The first gap of a non-separable two-dimensional optical lattice, without searching the zone

An atom in the infinite continuum has H = −(∂x² + 1.5∂y²) + V, of period 2π in each coordinate, with

V = −C₁ − 1.5 C₂ − 0.4 C₃ + 0.3 C₄
C₁ = cos x
C₂ = cos y
C₃ = cos x cos y
C₄ = cos 2x cos y

All quantities are dimensionless, and Eₙ(k) is the nth Bloch level. Bound Δ = min E₂(k) − max E₁(k).

Bounds are rounded outwards (lower ones down, upper ones up). Percentages and bounds on Δ come from the printed numbers.

First compare with separable potentials. For factors in [−1, 1], a product falls short of 1 by at most the sum of their shortfalls, and is at most the mean of their squares. Both bounds are exact at the origin:

−1 + cos x + cos y ≤ C₃ ≤ 1/2 + (1/4) cos 2x + (1/4) cos 2y
−1 + cos 2x + cos y ≤ C₄ ≤ 1/2 + (1/4) cos 4x + (1/4) cos 2y
V ≥ V₋ = −0.5 − cos x + 0.2 cos 2x − 1.2 cos y − 0.1 cos 2y
V ≤ V₊ = 0.55 − 1.4 cos x + 0.075 cos 4x − 1.9 cos y + 0.075 cos 2y

Their bands are sums of one-dimensional bands, whose edges are periodic or antiperiodic levels. Leaving out the constants:

axis | V₋: band 1 starts above | V₋: band 2 starts above | V₊: band 1 ends below
x | −0.348 | 0.538 | −0.624
y | −0.408 | 0.851 | −0.778

So E₁ ≤ 0.55 − 0.624 − 0.778 = −0.852 and, exciting along x, E₂ ≥ −0.5 + 0.538 − 0.408 = −0.37. That proves Δ ≥ 0.482.

Next put walls at x, y = ±π. Every Bloch state is allowed by free (Neumann) walls, and every state within hard (Dirichlet) walls obeys any Bloch condition. So at all k, E₂ is at least the second free level N₂, and E₁ at most the first hard level D₁. The box's states separate by parity. Term by term V ≥ −(1×1 + 1.5×1 + 0.4×1 + 0.3×1) = −3.2, and subdividing the cell proves V ≥ v = −2.61.

The factor cosⁿ(x/2) vanishes on the walls, and has ⟨−∂x²⟩ = n²/(8n − 4) and ⟨cos hx⟩ = n!²/[(n − h)!(n + h)!]. The product with n = 2 and 2 has kinetic energy 1/3 + 1/2, and ⟨C₁⟩ = 2/3, ⟨C₂⟩ = 2/3, ⟨C₃⟩ = 4/9 and ⟨C₄⟩ = 1/9. So D₁ ≤ −0.977, which with the bound from V₋ gives Δ ≥ 0.607.

N₂ is the least of the second all-even free level and the other parities' lowest ones. To see how one is bounded, take the lowest that is odd only in x.

function | kinetic energy t | mean square
f₁ = sin(x/2) | 0.25 | 1/2
f₂ = sin(x/2) cos y | 1.75 | 1/4
f₃ = sin(3x/2) | 2.25 | 1/2
f₄ = sin(3x/2) cos y | 3.75 | 1/4
f₅ = sin(5x/2) | 6.25 | 1/2
f₆ = sin(x/2) cos 2y | 6.25 | 1/4
f₇ = sin(5x/2) cos y | 7.75 | 1/4
f₈ = sin(3x/2) cos 2y | 8.25 | 1/4
f₉ = sin(5x/2) cos 2y | 12.25 | 1/4

C₁f₁ = −(1/2) f₁ + (1/2) f₃
C₂f₁ = f₂
C₃f₁ = −(1/2) f₂ + (1/2) f₄
C₄f₁ = −(1/2) f₄ + (1/2) f₇
Vf₁ = 0.5 f₁ − 1.3 f₂ − 0.5 f₃ − 0.35 f₄ + 0.15 f₇
C₁f₂ = −(1/2) f₂ + (1/2) f₄
C₂f₂ = (1/2) f₁ + (1/2) f₆
C₃f₂ = −(1/4) f₁ + (1/4) f₃ − (1/4) f₆ + (1/4) f₈
C₄f₂ = −(1/4) f₃ + (1/4) f₅ − (1/4) f₈ + (1/4) f₉
Vf₂ = −0.65 f₁ + 0.5 f₂ − 0.175 f₃ − 0.5 f₄ + 0.075 f₅ − 0.65 f₆ − 0.175 f₈ + 0.075 f₉

Orthogonal to f₁ and f₂, H ≥ t + v ≥ 2.25 − 2.61 = −0.36. So E = −0.71 is a lower bound if the Schur complement of H − E on f₁ and f₂ is nonnegative. Each other function lowers that by at most the product of its couplings over t + v − E, which leaves 1/2 × [[a, b], [b, c]], with
a = 1.46 − 0.25/0.35 − 0.06125/1.85 − 0.01125/5.85 ≥ 0.71
c = 1.48 − 0.030625/0.35 − 0.125/1.85 − 0.216875/4.35 − 0.0153125/6.35 − 0.0028125/10.35 ≥ 1.272
|b| = |−0.65 − 0.0875/0.35 − 0.0875/1.85| ≤ 0.948
As a > 0 and ac ≥ b², this level is at least −0.71. That is no better than the −0.37 from V₋.

In large bases of sines and cosines, Ritz's method and a Schur complement, with V ≥ −2.61 on the omitted functions, give:

walls | first function | its energy | lowest level | second level
free | 1 | 0 | [−1.070, −1.069] | [0.859, 0.860]
free | sin(y/2) | 1.125 | [0.538, 0.539] | –
free | sin(x/2) | 0.75 | [−0.00875, −0.00874] | –
free | sin(x/2) sin(y/2) | 1.775 | [1.476, 1.477] | –
hard | cos(x/2) cos(y/2) | −0.725 | [−1.01185, −1.01184] | –

So N₂ ≥ −0.00875, from the sin(x/2) level, D₁ ≤ −1.01184, and Δ ≥ 1.00309. Conversely, E₂ ≤ −0.00874 at k = (1/2, 0) and E₁ ≥ −1.01185 at (1/2, 1/2), so Δ ≤ 1.00311. Reflected in the walls, a box's states are Bloch states, and here the walls lose nothing within the precision. Smaller bases, with at least one function for each level, fall short of that upper bound on Δ as follows.

kinetic energy up to | free functions | N₂ ≥ | D₁ ≤ | Δ ≥ | relative shortfall | time
1 | 5 | −1.38 | −0.72 | −0.66 | 166% | 0.1 s
2.5 | 10 | −0.31 | −0.72 | 0.41 | 59% | 63 ms
5 | 17 | −0.026 | −0.998 | 0.972 | 3.1% | 25 ms
10 | 33 | −0.00880 | −1.01163 | 1.00283 | 0.028% | 40 ms
20 | 60 | −0.00875 | −1.01184 | 1.00309 | 0.0020% | 43 ms

Moving one pair of walls to 0 and 2π gives N₂ ≥ −1.048 and D₁ ≤ 0.035 for x; N₂ ≥ −1.034 and D₁ ≤ 0.573 for y. Each of these fails to separate the bands.